Sturmian bounds for H₇⁶⁺ as a piece of the diamond lattice

Nuclei 1–7, each of charge 1, are fixed at (0,1,0), (1,2,1), (2,1,2), (3,0,1), (4,1,0), (5,2,1) and (6,3,0), in units of 0.8/√3. An electron in ℝ³, at distances r₁, …, r₇ from them, has H = −½Δ − 1/r₁ − … − 1/r₇ in atomic units. We enclose its ground energy E.

Bounds are rounded outwards (lower ones down, upper ones up), and the ratios Mv/v up for E's lower bound and down for its upper one. Gaps and percentages of −E come from the printed bounds.

The point group is C₁, and no two sites are equivalent. The table gives the distances Rᵢⱼ, the potential of the other charges Zⱼ, and ⟨H⟩ (rounded up) in each nucleus's own 1s orbital. Distances, overlaps and matrices are shown rounded, but used unrounded.
site | to 1 | to 2 | to 3 | to 4 | to 5 | to 6 | to 7 | Σ Zⱼ/Rᵢⱼ | 1s energy
1 | 0 | 0.8 | 1.31 | 1.53 | 1.85 | 2.4 | 2.92 | 3.97 | −3.75
2 | 0.8 | 0 | 0.8 | 1.31 | 1.53 | 1.85 | 2.4 | 4.88 | −4.21
3 | 1.31 | 0.8 | 0 | 0.8 | 1.31 | 1.53 | 2.26 | 5.13 | −4.36
4 | 1.53 | 1.31 | 0.8 | 0 | 0.8 | 1.31 | 2.01 | 5.18 | −4.40
5 | 1.85 | 1.53 | 1.31 | 0.8 | 0 | 0.8 | 1.31 | 5.22 | −4.44
6 | 2.4 | 1.85 | 1.53 | 1.31 | 0.8 | 0 | 0.8 | 4.88 | −4.21
7 | 2.92 | 2.4 | 2.26 | 2.01 | 1.31 | 0.8 | 0 | 3.71 | −3.57
Site 5 gives E ≤ −4.44, and merging all 7 units of charge gives E ≥ −24.5.

In the inner product of −½Δ + k²/2, k/rᵢ = Σₙ Pᵢₙ/n, where Pᵢₙ projects on the n² Sturmians of shell n about site i (hydrogen orbitals, all with exponent k). So H ≥ −k²/2 exactly when K = Σ ZᵢPᵢₙ/n is at most k (Birman–Schwinger). Past shell N, replacing 1/n by 1/(N+1) raises K and gives a lower bound on E, while replacing it by 0 gives an upper bound. As Σₙ Pᵢₙ = 1, either leaves a finite matrix.

For N = 1, K ≤ 3.5 + ½Σ ZᵢPᵢ₁, and that sum's nonzero eigenvalues are those of Mᵢⱼ = S(Rᵢⱼ)Zⱼ, with the overlap S(R) = (1+kR)e^(−kR). For a positive v, the top one lies between the least and greatest (Mv)ᵢ/vᵢ (Collatz–Wielandt). At k = 4.2, S(0.8) = 0.151, S(1.31) = 0.027, S(1.53) = 0.012, S(1.85) = 0.0037, S(2.01) = 0.0020, S(2.26) = 0.00078 and the rest are under 0.0005. Here are M and a v:
M | 1 | 2 | 3 | 4 | 5 | 6 | 7 | v | Mv/v
1 | 1 | 0.151 | 0.027 | 0.012 | 0.004 | <0.001 | <0.001 | 1 | 1.195
2 | 0.151 | 1 | 0.151 | 0.027 | 0.012 | 0.004 | <0.001 | 1 | 1.346
3 | 0.027 | 0.151 | 1 | 0.151 | 0.027 | 0.012 | 0.001 | 1 | 1.370
4 | 0.012 | 0.027 | 0.151 | 1 | 0.151 | 0.027 | 0.002 | 1 | 1.371
5 | 0.004 | 0.012 | 0.027 | 0.151 | 1 | 0.151 | 0.027 | 1 | 1.373
6 | <0.001 | 0.004 | 0.012 | 0.027 | 0.151 | 1 | 0.151 | 1 | 1.346
7 | <0.001 | <0.001 | 0.001 | 0.002 | 0.027 | 0.151 | 1 | 1 | 1.182
So K ≤ 3.5 + 1.373/2 ≤ 4.2, and E ≥ −8.82.
For the upper bound, K ≥ Σ ZᵢPᵢ₁. At k = 2.3, S(0.8) = 0.451, S(1.31) = 0.198, S(1.53) = 0.133, S(1.85) = 0.075, S(2.01) = 0.055, S(2.26) = 0.034, S(2.4) = 0.026 and S(2.92) = 0.0093. Here are M and a v:
M | 1 | 2 | 3 | 4 | 5 | 6 | 7 | v | Mv/v
1 | 1 | 0.451 | 0.198 | 0.133 | 0.075 | 0.026 | 0.009 | 16 | 2.306
2 | 0.451 | 1 | 0.451 | 0.198 | 0.133 | 0.075 | 0.026 | 22 | 2.313
3 | 0.198 | 0.451 | 1 | 0.451 | 0.198 | 0.133 | 0.034 | 25 | 2.321
4 | 0.133 | 0.198 | 0.451 | 1 | 0.451 | 0.198 | 0.055 | 26 | 2.305
5 | 0.075 | 0.133 | 0.198 | 0.451 | 1 | 0.451 | 0.198 | 25 | 2.314
6 | 0.026 | 0.075 | 0.133 | 0.198 | 0.451 | 1 | 0.451 | 21 | 2.319
7 | 0.009 | 0.026 | 0.034 | 0.055 | 0.198 | 0.451 | 1 | 13 | 2.341
So K reaches 2.305 ≥ 2.3, and E ≤ −2.645.

More shells, with k tuned, give these bounds in interval arithmetic.
N | functions | tail 7/(N+1) | lower | upper | gap/(−E) | time
1 | 7 | 7/2 | −8.70 | −2.66 | 106% | 30 ms
2 | 35 | 7/3 | −6.32 | −4.14 | 38% | 20 ms
3 | 98 | 7/4 | −5.86 | −5.06 | 14% | 30 ms
4 | 210 | 7/5 | −5.76 | −5.48 | 4.9% | 60 ms
6 | 637 | 1 | −5.723 | −5.678 | 0.79% | 0.3 s
8 | 1428 | 7/9 | −5.716 | −5.700 | 0.28% | 1.7 s
9 | 1995 | 7/10 | −5.715 | −5.704 | 0.19% | 3.2 s
From N = 6 to 9 the gap falls like N^−3.5. The upper bound passes site 5's −4.44 by N = 3. An uncertified Ritz calculation in 337 Gaussians gives −5.711.

A cut only misprices the weight beyond it. Here, uncertified, are the N = 9 trial state's weights ⟨Pᵢₙ⟩ in percent, the Gaussians' ⟨1/rᵢ⟩ = −∂E/∂Zᵢ, and the same derivative of the N = 2 lower bound.
site | n=1 | 2 | 3 | 4 | 5 | 6 | n>6 | ⟨1/rᵢ⟩ | at N=2
1 | 5.1 | 18.5 | 32.5 | 26.8 | 10.7 | 3.2 | 3.2 | 0.748 | 1.06
2 | 17.1 | 32.5 | 30.2 | 14.2 | 3.4 | 1.2 | 1.4 | 1.03 | 1.33
3 | 29.1 | 41.0 | 21.3 | 5.7 | 1.7 | 0.5 | 0.7 | 1.26 | 1.53
4 | 33.9 | 43.8 | 17.6 | 2.8 | 1.1 | 0.3 | 0.5 | 1.34 | 1.58
5 | 30.5 | 39.4 | 21.3 | 6.4 | 1.2 | 0.5 | 0.7 | 1.27 | 1.49
6 | 15.0 | 29.4 | 31.7 | 16.8 | 4.3 | 1.3 | 1.5 | 0.979 | 1.24
7 | 2.3 | 10.4 | 23.9 | 29.3 | 20.3 | 7.9 | 5.9 | 0.619 | 0.964
So ⟨−½Δ⟩ ≈ −5.711 + 0.748 + 1.03 + 1.26 + 1.34 + 1.27 + 0.979 + 0.619 ≈ 1.5. Cutting only some sites from 6 shells to 2 drops the lower bound from −5.723 to −5.911 for {7} (3.3% of −E), −5.845 for {1} (2.1%), −5.788 for {6} (1.1%), −5.778 for {2} (0.96%), −5.748 for {3} (0.44%), −5.748 for {5} (0.44%) and −5.738 for {4} (0.26%).

Changing the charge of {1}, at N = 6:
charge | E
0.25 | [−5.204, −5.170]
0.5 | [−5.369, −5.332]
0.75 | [−5.541, −5.501]
1 | [−5.723, −5.678]
1.25 | [−5.919, −5.868]
1.5 | [−6.135, −6.073]
E is concave in it, with slope −⟨1/r₁⟩. So the chords from 1 to 0.25 and 1.5 prove 0.63 ≤ ⟨1/r₁⟩ ≤ 0.914.